7 repelling beads joined by 8 springs

Classical beads a to g move in a plane. Each of the springs ab, ac, bc, bf, cd, de, ef, fg has the energy r²/2, and each of the 21 pairs of beads adds 1/r², r being their distance. Springs can cross. Enclose the lowest energy E₀.

Bounds are rounded outwards (lower ones down, upper ones up), the best c down, and energies in other dimensions up. Gaps come from the printed bounds.

For any w > 0, 1/r² ≥ m(w) − wr²/2 with m = √(2w), and equality at w = 2/r⁴. Giving each pair a weight w leaves Σ m(w) plus a quadratic form in the positions, with the matrix Ω = L − L(w), where L is the springs' graph Laplacian and L(w) that of the weights. So Ω ⪰ 0 proves E₀ ≥ Σ m(w).

Equal weights. The degrees are 2, 3, 3, 2, 2, 3, 1, and det(λ − L) = λ(λ⁶ − 16λ⁵ + 100λ⁴ − 308λ³ + 484λ² − 360λ + 98). Its lowest nonzero root, 0.649, must cover the eigenvalue 7w of L(w), so w = 0.09271 (rounded down) and E₀ ≥ 9.04.

Paths. There are 8, 9, 4 pairs at graph distances D = 1, 2, 3. Try w = c/D⁴. By Cauchy–Schwarz a pair's r² is at most D times the sum of r² along a shortest path, so it loads each spring there by c/D³, shared equally among such paths. The loads, divided by c, are
bf: 1 + 4/8 + (5/2)/27 = 1.5926
ef: 1 + 3/8 + (3/2)/27 = 1.4306
cd: 1 + 3/8 + (1/2)/27 = 1.3935
fg: 1 + 2/8 + 3/27 = 1.3611
de: 1 + 2/8 + (3/2)/27 = 1.3056
bc: 1 + 2/8 + 1/27 = 1.287
ab: 1 + 1/8 + (3/2)/27 = 1.1806
ac: 1 + 1/8 + (1/2)/27 = 1.1435
Loads up to 1 keep Ω ⪰ 0, so c ≈ 0.6279. The unrounded c gives m ≈ 1.1206, 0.2802, 0.1245 and E₀ ≥ 11.98. Testing Ω directly allows c = 0.7491, for 13.09.

Free weights. E is convex in the Gram matrix of the beads, so its minimum in 6 dimensions is easy to find, and its unrounded distances give the best w, here rounded down.
pairs | D | r | w | m
ab | 1 | 1.244 | 0.834 | 1.29151
ac | 1 | 1.230 | 0.874 | 1.32212
bc | 1 | 1.275 | 0.756 | 1.22963
bf | 1 | 1.401 | 0.518 | 1.01784
cd | 1 | 1.328 | 0.643 | 1.13402
de | 1 | 1.298 | 0.704 | 1.18659
ef | 1 | 1.351 | 0.6 | 1.09545
fg | 1 | 1.297 | 0.707 | 1.18912
ad | 2 | 2.538 | 0.0481 | 0.31016
af | 2 | 2.640 | 0.0411 | 0.28671
bd | 2 | 2.084 | 0.105 | 0.45826
be | 2 | 2.077 | 0.107 | 0.46260
bg | 2 | 2.488 | 0.0521 | 0.32280
ce | 2 | 2.117 | 0.0995 | 0.44609
cf | 2 | 2.247 | 0.0784 | 0.39598
df | 2 | 2.223 | 0.0819 | 0.40472
eg | 2 | 2.375 | 0.0629 | 0.35468
ae | 3 | 3.058 | 0.0228 | 0.21354
ag | 3 | 3.707 | 0.0105 | 0.14491
cg | 3 | 3.518 | 0.013 | 0.16125
dg | 3 | 3.468 | 0.0138 | 0.16613
Ω has the diagonal 0.17, 0.628, 0.536, 0.404, 0.404, 0.974, 0.141, and exact elimination finds only the positive pivots 0.170, 0.465, 0.152, 0.08, 0.009, 0.005. So E₀ ≥ 13.5941. Weights of 14 digits (<0.01 s) give 13.603743, and with the best of 150 descents in 2D,
13.603743 ≤ E₀ ≤ 13.603744.

Relative to the upper bound, the gap is 34% with equal weights, 12% with paths, 3.8% with the best c and under 0.0001% with free weights. The relaxed optimum spans 2 dimensions (numerically), with Σx² = 10.5, 5.19 along its principal axes. In 1D the best found is 18.356.